Li₄H¹²⁺ as a square pyramid: a lower bound from the local energy of a combination of Slater functions

An electron moves around these fixed nuclei, with positions (x, y, z) in bohr:
  1: charge 1 at (0, 0, 0.347)
  2: charge 3 at (0.354, 0, −0.003)
  3: charge 3 at (0, 0.354, −0.003)
  4: charge 3 at (−0.354, 0, −0.003)
  5: charge 3 at (0, −0.354, −0.003)
E is the ground-state energy. In atomic units, without the constant repulsion between the nuclei, H = −∇²/2 + V, where V is the sum over the nuclei of −(charge)/(distance from the nucleus). Write Δ for ∇².
A variational calculation with many Gaussians gives E ≈ −25.94 (computed). The task is to prove a lower bound without a basis set.

Terms that are alike share a coefficient, and are written as sums:
  Σ is over all the nuclei
  Σ_A is over nucleus 1
  Σ_B is over nuclei 2, 3, 4 and 5
  Σ_K is over the pairs (1, 2), (1, 3), (1, 4) and (1, 5), 0.50 apart
  Σ_L is over the pairs (2, 3), (2, 5), (3, 4) and (4, 5), 0.50 apart
  Σ_M is over the pairs (2, 4) and (3, 5), 0.71 apart
  Σ_T is over the triples (1, 2, 3), (1, 2, 5), (1, 3, 4) and (1, 4, 5)
  Σ_U is over the triples (1, 2, 4) and (1, 3, 5)
Inside a sum, a, b and d are the electron's distances from the first, second and third nucleus. So |∇a| = 1 and Δa = 2/a, and c = ∇a·∇b is the cosine of the angle between the directions to the two nuclei. Also r² = x² + y² + z².

For a positive function P, which may have cusps but no kink across a surface, the local energy of φ = P is
  W = Hφ/φ = V − ΔP/(2P).
For any state ψ, integration by parts gives ⟨ψ|H − W|ψ⟩ = ∫|∇ψ − ψ∇φ/φ|²/2 ≥ 0, so E ≥ inf W (Barta's inequality). If P is a linear combination of fixed functions, W ≥ a given bound is one linear constraint on the coefficients for each point, so the best bound comes from linear programs, and needs no integrals. Only a few constraints are active. Adding a multiple of f to P changes W at the rate ((V − W)f − Δf/2)/P. The sum of these rates, weighted by the active constraints' Lagrange multipliers, is the rate at which the best bound starts to change, so it gives the coefficient's sign. The exception is an f that outgrows P far away, as a negative coefficient would then make P negative. Limits are for ε → 0⁺. Where W diverges, the constraint is that its leading coefficient is not negative, and the rates are those of that coefficient. The rates use the printed coefficients. Multipliers and optimized values are only computed. The multipliers add up to 1, apart from those where W diverges, and negligible ones are left out. “Proved” means that P > 0 and W ≥ the bound were verified for all configurations by interval arithmetic on boxes, with 1/r as a coordinate far away, and with each pole bounded through its coefficient. Proved bounds are rounded down, and the gaps and their percentages come from the bounds and E as printed.

Far away, W tends to −k²/2 if P falls off as exp(−kr), so the bound can only approach E if k ≤ √(−2E) ≈ 7.20. Start with equal orbitals on all the nuclei, P = Σ(exp(−6.2a)). At a nucleus, W has a pole with coefficient 6.2/P minus the charge. For one nucleus of each kind:
  nucleus 1: P ≈ 1.183, coefficient 4.241
  nucleus 2: P ≈ 1.148, coefficient 2.401
No pole is negative, and E ≥ −38.5 is proved, which leaves a gap of 13 to the computed E. W is lowest at (0, 0, −0.01), 0.35 from nuclei 2, 3, 4 and 5, which is constraint (1).

Each new term comes from a scan of simple ones, with exponents and constants sized from the variational calculation. Every candidate in turn is added, with all the coefficients roughly optimized, and is set aside if that fails or makes them very large. One of the rest is picked by how close its bound comes to the computed E, with a penalty for a long formula. The other candidates shown are sampled afterwards, favouring those that gain, but leaving out any that beat it or nearly tie. Pairs of the candidates shown are tried too, though some may be skipped. A pair is kept only if it looks clearly better than those tried that include the term picked and have no tiny coefficient. The search also tries dropping a term that it added earlier. These tries are reported only when they are adopted.

Round 1. About 100 candidates are tried for a term βf, including these:
  f = exp(−6.2√(0.1 + r²)), Δf = (38.44r²/(0.1 + r²) + 6.2r²/((0.1 + r²)√(0.1 + r²)) − 18.6/√(0.1 + r²)) exp(−6.2√(0.1 + r²)).
  f = Σ_U(exp(−2.1a − 2.1b − 2.1d)).
  f = Σ_M(exp(−3.1a − 3.1b)), Δf = Σ_M((−6.2/a − 6.2/b + 19.22(1 + c)) exp(−3.1a − 3.1b)).
  f = Σ_K((a + b)² exp(−3.1a − 3.1b)), Δf = Σ_K((4(a + b)/a − 6.2(a + b)²/a + 4(a + b)/b − 6.2(a + b)²/b + 4(1 + c) − 24.8(1 + c)(a + b) + 19.22(1 + c)(a + b)²) exp(−3.1a − 3.1b)). It outgrows P far away, so β ≥ 0.
With all the coefficients optimized again:
  f | rate at (1) | best β | bound
  exp(−6.2√(0.1 + r²)) | 7.9 | 7.9 | −30.1
  Σ_U(exp(−2.1a − 2.1b − 2.1d)) | 6.6 | 9.7 | −30.1
  Σ_M(exp(−3.1a − 3.1b)) | 7.7 | 14 | −28.2
  Σ_K((a + b)² exp(−3.1a − 3.1b)) | 2.9 | 2.9 | −35.2
Keep Σ_M(exp(−3.1a − 3.1b)), so that P = Σ(exp(−6.2a)) + β Σ_M(exp(−3.1a − 3.1b)).
With β = 14, E ≥ −28.2 is proved, which leaves a gap of 2.3.
At the optimum, the active constraint is:
  (1) (0.36, 0.2, 0.06), 0.21 from nucleus 2: multiplier 1

Round 2. About 100 candidates are tried for a term γf, including these:
  f = z² exp(−10√(0.1 + r²)), Δf = (2 + 100r²z²/(0.1 + r²) + 10r²z²/((0.1 + r²)√(0.1 + r²)) − 70z²/√(0.1 + r²)) exp(−10√(0.1 + r²)).
  f = Σ_K((a + b) exp(−3.1a − 3.1b)), Δf = Σ_K((2/a − 6.2(a + b)/a + 2/b − 6.2(a + b)/b − 12.4(1 + c) + 19.22(1 + c)(a + b)) exp(−3.1a − 3.1b)). It outgrows P far away, so γ ≥ 0.
  f = Σ_L(b exp(−6.2a) + a exp(−6.2b)), Δf = Σ_L((2/b − 12.4b/a + 38.44b − 12.4c) exp(−6.2a) + (2/a − 12.4a/b + 38.44a − 12.4c) exp(−6.2b)). It outgrows P far away, so γ ≥ 0.
  f = Σ_A(exp(−6.2a)), Δf = Σ_A((38.44 − 12.4/a) exp(−6.2a)).
  f = Σ_L(exp(−4.96a − 1.24b) + exp(−1.24a − 4.96b)), Δf = Σ_L((−9.92/a − 2.48/b + 1.5376(17 + 8c)) exp(−4.96a − 1.24b) + (−2.48/a − 9.92/b + 1.5376(17 + 8c)) exp(−1.24a − 4.96b)).
  f = Σ_M(exp(−3.1a − 6.2b) + exp(−6.2a − 3.1b)), Δf = Σ_M((−6.2/a − 12.4/b + 9.61(5 + 4c)) exp(−3.1a − 6.2b) + (−12.4/a − 6.2/b + 9.61(5 + 4c)) exp(−6.2a − 3.1b)).
  f = Σ_K(ab exp(−5a − 5b)), Δf = Σ_K((2a/b + 2b/a − 10a(2 + c) − 10b(2 + c) + 2c + 50ab(1 + c)) exp(−5a − 5b)).
With all the coefficients optimized again:
  f | rate at (1) | best γ | bound
  z² exp(−10√(0.1 + r²)) | −0.0029 | −92 | −27.92
  Σ_K((a + b) exp(−3.1a − 3.1b)) | 0.17 | 0.62 | −28.09
  Σ_L(b exp(−6.2a) + a exp(−6.2b)) | 0.24 | no gain (meaning under about 1% of what is left to gain)
  Σ_A(exp(−6.2a)) | −0.29 | −0.56 | −28.00
  Σ_L(exp(−4.96a − 1.24b) + exp(−1.24a − 4.96b)) | 1.2 | 1.1 | −27.56
  Σ_M(exp(−3.1a − 6.2b) + exp(−6.2a − 3.1b)) | −0.16 | −2.4 | −27.85
  Σ_K(ab exp(−5a − 5b)) | 0.015 | 15 | −27.95
Keep Σ_L(exp(−4.96a − 1.24b) + exp(−1.24a − 4.96b)), so that P = Σ(exp(−6.2a)) + β Σ_M(exp(−3.1a − 3.1b)) + γ Σ_L(exp(−4.96a − 1.24b) + exp(−1.24a − 4.96b)).
With γ = 1 and β = 20, E ≥ −27.57 is proved, which leaves a gap of 1.6.
At the optimum, the active constraints are:
  (1) (0.37, 0, 0.21), 0.21 from nucleus 2: multiplier 0.69
  (2) (0, 0.2, 0.28), 0.21 from nucleus 1: multiplier 0.31

Round 3. So far k = 6.2. Try other values in P = Σ(exp(−ka)) + β Σ_M(exp(−0.5ka − 0.5kb)) + γ Σ_L(exp(−0.8ka − 0.2kb) + exp(−0.2ka − 0.8kb)), optimizing the coefficients for each:
  k = 5.1: −28.78
  k = 5.7: set aside (meaning that the optimization failed, or made a coefficient far larger)
  k = 6.2: −27.56
  k = 6.7: −28.61
  k = 7.2: −30.45
So k stays at 6.2.

Round 4. About 90 candidates are tried for a term δf, including these:
  f = exp(−10√(0.1 + r²)), Δf = (100r²/(0.1 + r²) + 10r²/((0.1 + r²)√(0.1 + r²)) − 30/√(0.1 + r²)) exp(−10√(0.1 + r²)).
  f = Σ_M(exp(−3.1a − 6.2b) + exp(−6.2a − 3.1b)).
  f = Σ_T(exp(−2.1a − 2.1b − 2.1d)).
  f = Σ_K((b − a) exp(−6.2b)), Δf = Σ_K((−2/a + 2/b − 12.4(b − a)/b + 12.4(c − 1) + 38.44(b − a)) exp(−6.2b)).
  f = Σ_B(a² exp(−10a)), Δf = Σ_B((6 − 60a + 100a²) exp(−10a)).
  f = Σ_M(b² exp(−6.2a) + a² exp(−6.2b)), Δf = Σ_M((6 − 12.4b²/a + 38.44b² − 24.8bc) exp(−6.2a) + (6 − 12.4a²/b + 38.44a² − 24.8ac) exp(−6.2b)). It outgrows P far away, so δ ≥ 0.
  f = Σ_B(exp(−10a)), Δf = Σ_B((100 − 20/a) exp(−10a)).
With all the coefficients optimized again:
  f | rates at (1), (2) | weighted sum | best δ | bound
  exp(−10√(0.1 + r²)) | −0.027, −0.013 | −0.023 | −11 | −27.40
  Σ_M(exp(−3.1a − 6.2b) + exp(−6.2a − 3.1b)) | −0.10, −0.093 | −0.098 | −5.0 | −27.20
  Σ_T(exp(−2.1a − 2.1b − 2.1d)) | 0.22, 0.93 | 0.44 | 13 | −26.59
  Σ_K((b − a) exp(−6.2b)) | 0.52, 0.69 | 0.57 | 0.96 | −27.34
  Σ_B(a² exp(−10a)) | 0.033, 0.0057 | 0.025 | 6.7 | −27.45
  Σ_M(b² exp(−6.2a) + a² exp(−6.2b)) | 0.24, −0.41 | 0.039 | no gain
  Σ_B(exp(−10a)) | −0.44, −0.48 | −0.45 | −0.25 | −27.46
Keep Σ_T(exp(−2.1a − 2.1b − 2.1d)), so that P = Σ(exp(−6.2a)) + β Σ_M(exp(−3.1a − 3.1b)) + γ Σ_L(exp(−4.96a − 1.24b) + exp(−1.24a − 4.96b)) + δ Σ_T(exp(−2.1a − 2.1b − 2.1d)).
With δ = 13, γ = 12.8 and β = 53, E ≥ −26.6 is proved, which leaves a gap of 0.66.
At the optimum, the active constraints are:
  (1) (0, 0.43, 0.22), 0.24 from nucleus 3: multiplier 0.96
  (2) (0, 0, 0.49), 0.14 from nucleus 1: multiplier 0.04

Round 5. About 90 candidates are tried for a term ηf, including these:
  f = Σ_K(b² exp(−6.2a)), Δf = Σ_K((6 − 12.4b²/a + 38.44b² − 24.8bc) exp(−6.2a)). It outgrows P far away, so η ≥ 0.
  f = Σ_A(a³ exp(−6.2a)), Δf = Σ_A((12a − 49.6a² + 38.44a³) exp(−6.2a)). It outgrows P far away, so η ≥ 0.
  f = Σ_K(ab exp(−3.1a − 3.1b)), Δf = Σ_K((2a/b + 2b/a − 6.2a(2 + c) − 6.2b(2 + c) + 2c + 19.22ab(1 + c)) exp(−3.1a − 3.1b)). It outgrows P far away, so η ≥ 0.
  f = Σ_M(ab exp(−5a − 5b)), Δf = Σ_M((2a/b + 2b/a − 10a(2 + c) − 10b(2 + c) + 2c + 50ab(1 + c)) exp(−5a − 5b)).
The rates are left out, because not all their weighted sums are reliable.
With all the coefficients optimized again:
  f | best η | bound
  Σ_K(b² exp(−6.2a)) | 0.62 | −26.58
  Σ_A(a³ exp(−6.2a)) | no gain
  Σ_K(ab exp(−3.1a − 3.1b)) | 5.8 | −26.54
  Σ_M(ab exp(−5a − 5b)) | 360 | −26.23
Keep Σ_M(ab exp(−5a − 5b)), so that P = Σ(exp(−6.2a)) + β Σ_M(exp(−3.1a − 3.1b)) + γ Σ_L(exp(−4.96a − 1.24b) + exp(−1.24a − 4.96b)) + δ Σ_T(exp(−2.1a − 2.1b − 2.1d)) + η Σ_M(ab exp(−5a − 5b)).
With η = 360, δ = 10, γ = 9.2 and β = 24, E ≥ −26.24 is proved, which leaves a gap of 0.30.
At the optimum, the active constraints are:
  (1) (0.41, 0, 0.29), 0.30 from nucleus 2: multiplier 0.53
  (2) (0.25, 0, −0.12), 0.16 from nucleus 2: multiplier 0.37
  (3) (0.12, 0, 0.56), 0.24 from nucleus 1: multiplier 0.1

Round 6. About 90 candidates are tried for a term ζf, including these:
  f = Σ_M((a + b)² exp(−3.1a − 3.1b)), Δf = Σ_M((4(a + b)/a − 6.2(a + b)²/a + 4(a + b)/b − 6.2(a + b)²/b + 4(1 + c) − 24.8(1 + c)(a + b) + 19.22(1 + c)(a + b)²) exp(−3.1a − 3.1b)). It outgrows P far away, so ζ ≥ 0.
  f = exp(−10√(0.3 + r²)), Δf = (100r²/(0.3 + r²) + 10r²/((0.3 + r²)√(0.3 + r²)) − 30/√(0.3 + r²)) exp(−10√(0.3 + r²)).
  f = Σ_B(a² exp(−6.2a)), Δf = Σ_B((6 − 37.2a + 38.44a²) exp(−6.2a)). It outgrows P far away, so ζ ≥ 0.
  f = Σ_K(exp(−3.1a − 3.1b)), Δf = Σ_K((−6.2/a − 6.2/b + 19.22(1 + c)) exp(−3.1a − 3.1b)).
  f = Σ_L(b² exp(−6.2a) + a² exp(−6.2b)), Δf = Σ_L((6 − 12.4b²/a + 38.44b² − 24.8bc) exp(−6.2a) + (6 − 12.4a²/b + 38.44a² − 24.8ac) exp(−6.2b)). It outgrows P far away, so ζ ≥ 0.
  f = Σ_B(a³ exp(−6.2a)), Δf = Σ_B((12a − 49.6a² + 38.44a³) exp(−6.2a)). It outgrows P far away, so ζ ≥ 0.
With all the coefficients optimized again:
  f | rates at (1), (2), (3) | weighted sum | best ζ | bound
  Σ_M((a + b)² exp(−3.1a − 3.1b)) | 0.055, −0.049, 0.096 | 0.021 | 1.7 | −26.214
  exp(−10√(0.3 + r²)) | −0.00047, −0.000065, −0.00057 | −0.00033 | −310 | −26.143
  Σ_B(a² exp(−6.2a)) | 0.028, −0.034, 0.044 | 0.0067 | 1.1 | −26.226
  Σ_K(exp(−3.1a − 3.1b)) | 0.081, −0.12, 0.26 | 0.025 | 4.8 | −26.196
  Σ_L(b² exp(−6.2a) + a² exp(−6.2b)) | 0.085, −0.20, 0.016 | −0.027 | no gain
  Σ_B(a³ exp(−6.2a)) | 0.0077, −0.018, 0.041 | 0.0015 | no gain
Keep exp(−10√(0.3 + r²)), so that P = Σ(exp(−6.2a)) + β Σ_M(exp(−3.1a − 3.1b)) + γ Σ_L(exp(−4.96a − 1.24b) + exp(−1.24a − 4.96b)) + δ Σ_T(exp(−2.1a − 2.1b − 2.1d)) + η Σ_M(ab exp(−5a − 5b)) + ζ exp(−10√(0.3 + r²)).
With ζ = −300, η = 400, δ = 10, γ = 9.3 and β = 31.5, E ≥ −26.15 is proved, which leaves a gap of 0.21.

In all, P = Σ(exp(−6.2a)) + 31.5 Σ_M(exp(−3.1a − 3.1b)) + 9.3 Σ_L(exp(−4.96a − 1.24b) + exp(−1.24a − 4.96b)) + 10 Σ_T(exp(−2.1a − 2.1b − 2.1d)) + 400 Σ_M(ab exp(−5a − 5b)) − 300 exp(−10√(0.3 + r²))
gives E ≥ −26.15. The gap is 0.81% of the binding energy, −E.